Ground-space overlaps and the gap of a qutrit chain with a matrix-product ground state

On an infinite chain with the states |0⟩, |1⟩, |2⟩, Ω has amplitudes ⋯A(s₁)A(s₂)⋯, where
A(0) = [[2,2], [0,0]]
A(1) = [[2,0], [−1,−2]]
A(2) = [[0,0], [1,1]]
In H = Σhᵢ, each h projects 2 adjacent sites on the kernel of their density matrix in Ω. Bound the bulk gap Δ.

All bounds are rounded outwards (lower ones down, upper ones up). Percentages come from the printed bounds.

The entries of A(s₁)A(s₂) give the 2-site states that occur in Ω:
(1,1): 4|00⟩ + 2|01⟩ + 2|02⟩ + 4|10⟩ + 4|11⟩
(1,2): 4|00⟩ − 4|01⟩ + 2|02⟩ + 4|10⟩
(2,1): −2|10⟩ − 2|12⟩ + 2|20⟩ + |21⟩ + |22⟩
(2,2): −2|10⟩ + 4|11⟩ − 2|12⟩ + 2|20⟩ − 2|21⟩ + |22⟩
They span 4 of 9 dimensions. Products of length 2 span all 2×2 matrices and 3 sites have exactly 4 zero-energy states. So on any longer stretch those differ only by their end indices, and Ω is the infinite chain's only one.

Lower bounds. Let εₘ be the least nonzero level of m consecutive terms with open ends. Terms more than 1 apart commute, so their products are ≥ 0, and ‖h‖ ≤ 1. Squaring the block and adding its translates, as Knabe did, then gives Δ ≥ (mεₘ − 1)/(m − 1), which no length below makes positive. A semidefinite program also finds a γ for which H² − γH splits into positive m-term pieces and positive distant products, so Δ ≥ γ.
m | largest matrix | εₘ ≥ | unknowns in the program | γ | seconds
2 | 27 | 0.1475 | 15 | fails (≈ −0.063) | 0.02
3 | 81 | 0.1499 | 276 | 0.0752 | 0.2
4 | 243 | 0.1209 | 3003 | 0.0888 | 11
5 | 729 | 0.1199 | – | not run | 0.6

The transfer map E(X) = ΣA(s)XA(s)ᵀ is [[8,4,4,4], [−2,−4,0,0], [−2,0,−4,0], [2,3,3,5]] on X₁₁,X₁₂,X₂₁,X₂₂. From (x + 4)(x + 3)(x − 4)(x − 8) = 0 its top eigenvalue is λ = 8, with left eigenvector L = [[3,2], [2,4]] and right R = [[6,−1], [−1,2]]. The next in modulus is 4, so the correlation length is 1.44.

Inner products of n-site ground states are entries of Eⁿ:
E²: [[56,28,28,52], [−8,8,−8,−8], [−8,−8,8,−8], [14,11,11,33]]
E³: [[440,268,268,484], [−80,−88,−24,−72], [−80,−24,−88,−72], [134,111,111,221]]
E⁴: [[3416,2140,2140,4180], [−560,−184,−440,−680], [−560,−440,−184,−680], [1070,755,755,1641]]
E⁵: [[27128,17644,17644,34564], [−4592,−3544,−2520,−5640], [−4592,−2520,−3544,−5640], [8822,6183,6183,12485]]
They fix δ = ‖G_XY G_YZ − G_XYZ‖, where G projects on the zero-energy states of adjacent stretches X, Y, Z. Following Fannes, Nachtergaele and Werner, cover the chain by blocks XY of m terms, s = |X| = |Z| sites apart. Each is at least εₘ(1 − G), and those projectors add up to an operator with gap at least 1 − 2δ. Averaging over the s placements gives Δ ≥ (s/m)εₘ(1 − 2δ):
2+1+2 sites: δ ≤ 0.839, no bound
2+2+2 sites: δ ≤ 0.287, Δ ≥ (2/3)·0.1499·0.426 ≥ 0.0425
3+2+3 sites: δ ≤ 0.269, Δ ≥ (3/4)·0.1209·0.462 ≥ 0.0418
3+3+3 sites: δ ≤ 0.217, Δ ≥ (3/5)·0.1199·0.566 ≥ 0.0407
Nachtergaele's martingale method instead sorts an excitation by the leftmost site Z at which it leaves the ground space. If YZ has n sites and m terms, X is infinite and δ√n < 1, then Δ ≥ εₘ(1 − δ√n)²/m:
∞+2+1 sites: δ ≤ 0.27, δ√3 ≤ 0.468, Δ ≥ 0.1475·0.532²/2 ≥ 0.0208
∞+3+1 sites: δ ≤ 0.219, δ√4 ≤ 0.438, Δ ≥ 0.1499·0.562²/3 ≥ 0.0157
∞+4+1 sites: δ ≤ 0.0692, δ√5 ≤ 0.155, Δ ≥ 0.1209·0.845²/4 ≥ 0.0215
∞+5+1 sites: δ ≤ 0.0556, δ√6 ≤ 0.137, Δ ≥ 0.1199·0.863²/5 ≥ 0.0178

One site has density matrix [[9,4,3], [4,10,−1], [3,−1,3]]/22. A single mode Σₓe^(ikx)(Oₓ − ⟨O⟩)Ω is orthogonal to Ω, so Δ is at most its energy f/S, where f and S are the Fourier sums over all x of ⟨O₀†HOₓ⟩ and of the connected Cₓ = ⟨O₀†Oₓ⟩. Cₓ and S come from unrounded values:
O | ⟨O⟩ | C₀, C₁, C₂ | f | k | S | Δ ≤
|0⟩⟨0| | 9/22 | 117/484, 9/242, −27/1936 | 0.2443 + (255/5357) cos k | π/2 | 855/3212 | 0.918
|0⟩⟨1| | 2/11 | 51/121, 1/968, 635/7744 | 0.333 + 0.0165 cos k | π | 7/11 | 0.498
|0⟩⟨2| | 3/22 | 57/484, 15/968, −45/7744 | 0.12048 + 0.079242 cos k | π | 3/44 | 0.605
|1⟩⟨0| | 2/11 | 91/242, 1/968, 635/7744 | 135/974 + 0.0153 cos k | π | 13/22 | 0.209
|1⟩⟨1| | 5/11 | 30/121, 21/484, −63/3872 | 0.2014 + 0.07520 cos k | 2π/3 | 18/77 | 0.701
|1⟩⟨2| | −1/22 | 65/484, −37/1936, 0.0299 | 0.0543 − 0.00766 cos k | π | 57/220 | 0.240
|2⟩⟨0| | 3/22 | 189/484, 15/968, −45/7744 | 0.557 + 0.119 cos k | π | 15/44 | 1.29
|2⟩⟨1| | −1/22 | 219/484, −37/1936, 0.0299 | 0.609 + 0.0634 cos k | π | 127/220 | 0.946
|2⟩⟨2| | 3/22 | 57/484, −3/1936, 9/15488 | 0.1605 − 0.04672 cos k | 0 | 615/5324 | 0.985
Optimizing a plane wave of one tensor that replaces the A's on 1, 2, 3, 4, 5 sites (8, 24, 72, 216, 648 parameters, 4 s) gives Δ ≤ 0.0963, 0.0945, 0.0941, 0.0939, 0.0939 at k = π.

So 0.0888 ≤ Δ ≤ 0.0939, a width of 5.4% of the upper bound. Overlapping blocks reach 45% of the upper bound, and the martingale method 23%.